NH⁷⁺ at a bond length of 0.8: a two-sided bound from Temple's inequality, and the terms that raise the lower bound

An electron moves around two fixed nuclei on the z axis: A, of charge 7, at z = −0.4, and B, of charge 1, at z = 0.4. Its distances are a from A and b from B. E is the ground-state energy. In atomic units, without the constant Coulomb energy between A and B,
  H = −∇²/2 + V, with V = −7/a − 1/b.
The task is to bound E from both sides, without a basis set. Proved bounds are rounded outwards at each step, starting from unrounded values. The window and the final percentages come from the printed energies, and a number after “at most” is rounded up.

The configurations are |a − b| ≤ 0.8 ≤ a + b. Let c = (a² + b² − 0.64)/(2ab), the cosine of the angle between the directions to A and B. The lowest state is unique and has no nodes, so it is a function of a and b. With Δ = ∇²,
  |∇a|² = 1, |∇b|² = 1, ∇a·∇b = c, Δa = 2/a, Δb = 2/b.

Let E₁ be the next level among states of this form, or the start of their continuum if there is none. On these states (H − E)(H − E₁) ≥ 0, as no level lies between. For a trial state with mean ⟨H⟩ < E₁ and variance σ² = ⟨H²⟩ − ⟨H⟩², that gives
  ⟨H⟩ − σ²/(E₁ − ⟨H⟩) ≤ E ≤ ⟨H⟩ (Temple's inequality).
E₁ may be replaced by a proved lower bound that is still above ⟨H⟩, but not by a variational estimate, which is too high. So first bound E₁ from below.

Give the nuclei shares κ₁ and κ₂ of the kinetic energy, with κ₁ + κ₂ = 1. The two parts are hydrogen-like, with levels −49/(2κ₁n²) and −1/(2κ₂n²) for n ≥ 1. At the best split, these add up to −(7/n₁ + 1/n₂)²/2. By Weyl's inequality, n₁ = n₂ = 1 bounds the lowest level, and n₁ = 2, n₂ = 1 the second. This proves E₁ ≥ −10.125.

That argument ignores how much the two nuclei's lowest orbitals overlap. The Birman–Schwinger principle uses it. Let T = (k² − ∇²)/2. The eigenvalues of T⁻¹(1/a) are 1/(kn) for n ≥ 1, and the largest belongs to the Sturmian exp(−ka). So in the inner product ⟨f|T|g⟩,
  kT⁻¹(7/a + 1/b) ≤ 4 + (7Π₁ + Π₂)/2,
where Π₁ and Π₂ project on the two nuclei's Sturmians. Their overlap is O = (1 + w) exp(−w), with w = 0.8k, so the second largest eigenvalue of 7Π₁ + Π₂ is Λ = 4 − √(9 + 7O²). At most one level lies below −k²/2 if 4 + Λ/2 ≤ k. Iterate, working from unrounded values and rounding k up:
  k | O | Λ | 4 + Λ/2
  4.5 | 0.1257 | 0.9816 | 4.4908
The condition holds at k = 4.5, which proves E₁ ≥ −10.2.

The better of these is E₁ ≥ −10.125. Now take ψ = P exp(−S). For any function g,
  H(g exp(−S)) = (Wg + ∇S·∇g − Δg/2) exp(−S), with W = V + ΔS/2 − |∇S|²/2.
The variance is the mean square of Hψ/ψ − ⟨H⟩, the deviation of the local energy. Each round shows how much of it lies in a few regions, but chooses its term by scanning a fixed list of 12 terms for P and 3 for S, with S limited to three terms in all. Terms are ranked by the lower bound that they give. The best term, one of the next four, the one with the lowest ⟨H⟩ and a few drawn at random are shortlisted and optimized more thoroughly, and the best of them is kept. A large variational calculation, which is no part of the proof, is done first to set the regions, to measure gains and to judge when to stop.
The tables below are only computed. Those of the shortlists use unrounded values, and leave out near-ties with the best. For each state that is kept, P is optimized again after S is rounded, and ⟨H⟩ and σ² are enclosed by quadrature with rigorous error bounds.

Start with S = 7a + 0.033b and P = 1. The local energy is
  W = −0.967/b − 24.5005445 − 0.231c,
so its mean and variance follow from those of its terms, which are shown rounded:
  term | mean | covariances with the terms so far
  1/b | 1.251989 | 0.06177
  c | 0.174141 | −0.1076, 0.3152
Then ⟨H⟩ ≈ −25.751444 and σ² ≤ 0.0266. Temple's correction is at most 0.0266/15.6 ≤ 0.00171, which proves −25.75316 ≤ E ≤ −25.75144.

Round 1. Of four regions, which may overlap, those with the most variance are:
  region | probability | share of σ² | mean deviation there
  b < 0.5 | 1% | 58% | −0.9
  a > 0.4 | 8% | 65% | −0.06
  c < −0.7 | 9% | 34% | −0.09
With S = αa + βb, some shortlisted terms for P have these values of ∇S·∇g − Δg/2:
  g = b(a − b)²: −a²/b + 6a + 2b²/a − 9b − 2ac + 4bc + 2αab − 2αb² + βa² − 4βab + 3βb² + αa²c − 4αabc + 3αb²c + 2βabc − 2βb²c
  g = (a − b)⁴: −4(a − b)³/a + 4(a − b)³/b + 12(a − b)²(c − 1) + 4α(1 − c)(a − b)³ + 4β(a − b)³(c − 1)
  g = ab: −a/b − b/a − c + αb + βa + αac + βbc
  g = 1/(a + b): 1/(a(a + b)²) + 1/(b(a + b)²) − α(1 + c)/(a + b)² − β(1 + c)/(a + b)² − 2(1 + c)/(a + b)³
With all the parameters optimized again for each shortlisted term:
  term | its coefficient | ⟨H⟩ | σ² | lower bound
  b(a − b)² in P | 0.027 | −25.7520881 | 0.0120 | −25.752853
  (a − b)⁴ in P | 0.013 | −25.7519439 | 0.0155 | −25.752934
  (a − b)²/(a + b) in P | 0.011 | −25.7517073 | 0.0213 | −25.753071
  ab in P | −0.11 | −25.7521524 | 0.0101 | −25.752798
  1/(a + b) in P | −0.012 | −25.7516126 | 0.0230 | −25.753085
  (a − b)² in S | −0.042 | −25.7522534 | 0.00826 | −25.752782
Keep (a − b)² in S. Rounded, S = 6.936a + 0.1b − 0.043(a − b)² and P = 1.
Then ⟨H⟩ ≈ −25.7522654 and σ² ≤ 0.00811. Temple's correction is at most 0.00811/15.6 ≤ 5.20×10⁻⁴, which proves −25.752786 ≤ E ≤ −25.752265.

Round 2. Of four regions, which may overlap, those with the most variance are:
  region | probability | share of σ² | mean deviation there
  b < 0.5 | 1% | 53% | −0.28
  a > 0.4 | 8% | 74% | 0.06
  c < −0.7 | 9% | 16% | within ±0.005
With S = αa + βb + γ(a − b)², some shortlisted terms for P have these values of ∇S·∇g − Δg/2:
  g = a²: −3 + 2αa + 4γa(1 − c)(a − b) + 2βac
  g = (a + b)³: −3(a + b)²/a − 3(a + b)²/b − 6(1 + c)(a + b) + 3α(1 + c)(a + b)² + 3β(1 + c)(a + b)²
  g = 1/(a + b): 1/(a(a + b)²) + 1/(b(a + b)²) − α(1 + c)/(a + b)² − β(1 + c)/(a + b)² − 2(1 + c)/(a + b)³
  g = (a − b)⁴: −4(a − b)³/a + 4(a − b)³/b + 12(a − b)²(c − 1) + 4α(1 − c)(a − b)³ + 4β(a − b)³(c − 1) + 16γ(1 − c)(a − b)⁴
  g = a: −1/a + α + 2γ(1 − c)(a − b) + βc
With all the parameters optimized again for each shortlisted term:
  term | its coefficient | ⟨H⟩ | σ² | lower bound
  a² in P | −0.046 | −25.7523406 | 0.00571 | −25.752706
  (a + b)³ in P | −0.0054 | −25.7524079 | 0.00466 | −25.752706
  1/(a + b) in P | −0.016 | −25.7524117 | 0.00438 | −25.752692
  (a − b)⁴ in P | −0.015 | −25.7523480 | 0.00600 | −25.752732
  a in P | 0.32 | −25.7523542 | 0.00545 | −25.752703
Keep 1/(a + b) in P. Rounded, S = 6.954a + 0.12b − 0.043(a − b)² and P = 1 − 0.014/(a + b).
Then ⟨H⟩ ≈ −25.7523969 and σ² ≤ 0.00465. Temple's correction is at most 0.00465/15.6 ≤ 2.99×10⁻⁴, which proves −25.752696 ≤ E ≤ −25.752396.

Round 3. Of four regions, which may overlap, those with the most variance are:
  region | probability | share of σ² | mean deviation there
  b < 0.5 | 1% | 89% | −0.26
  a > 0.4 | 8% | 95% | −0.01
  c < −0.7 | 9% | 27% | −0.01
With S = αa + βb + γ(a − b)², some shortlisted terms for P have these values of ∇S·∇g − Δg/2:
  g = b²: −3 + 2βb + 4γb(a − b)(c − 1) + 2αbc
  g = (a − b)⁶: −6(a − b)⁵/a + 6(a − b)⁵/b + 30(a − b)⁴(c − 1) + 6α(1 − c)(a − b)⁵ + 6β(a − b)⁵(c − 1) + 24γ(1 − c)(a − b)⁶
With all the parameters optimized again for each shortlisted term:
  term | its coefficient | ⟨H⟩ | σ² | lower bound
  a(a − b)² in P | 0.027 | −25.7524413 | 0.00339 | −25.752658
  a in P | 0.20 | −25.7523999 | 0.00446 | −25.752685
  b² in P | no gain (meaning under about 1% of what is left to gain)
  (a − b)⁴ in P | −0.014 | −25.7524774 | 0.00268 | −25.752649
  (a − b)⁶ in P | −0.0072 | −25.7524615 | 0.00314 | −25.752662
Keep (a − b)⁴ in P. Rounded, S = 6.93a + 0.15b − 0.077(a − b)² and P = 1 − 0.016/(a + b) − 0.014(a − b)⁴.
Then ⟨H⟩ ≈ −25.7524802 and σ² ≤ 0.00266. Temple's correction is at most 0.00266/15.6 ≤ 1.71×10⁻⁴, which proves −25.752652 ≤ E ≤ −25.752480.
In one more round, the best term closes less than a fifth of the gap from the last table's best bound to the large calculation's E, so stop here.

The window is 1.7×10⁻⁴ wide, at most 6.7×10⁻⁶ of the binding energy below the continuum at 0. The large variational calculation gives E ≈ −25.752537 and E₁ ≤ −7.8 (computed). So 67% of the window lies below E, and a better bound on E₁ could cut Temple's correction by at most 13%.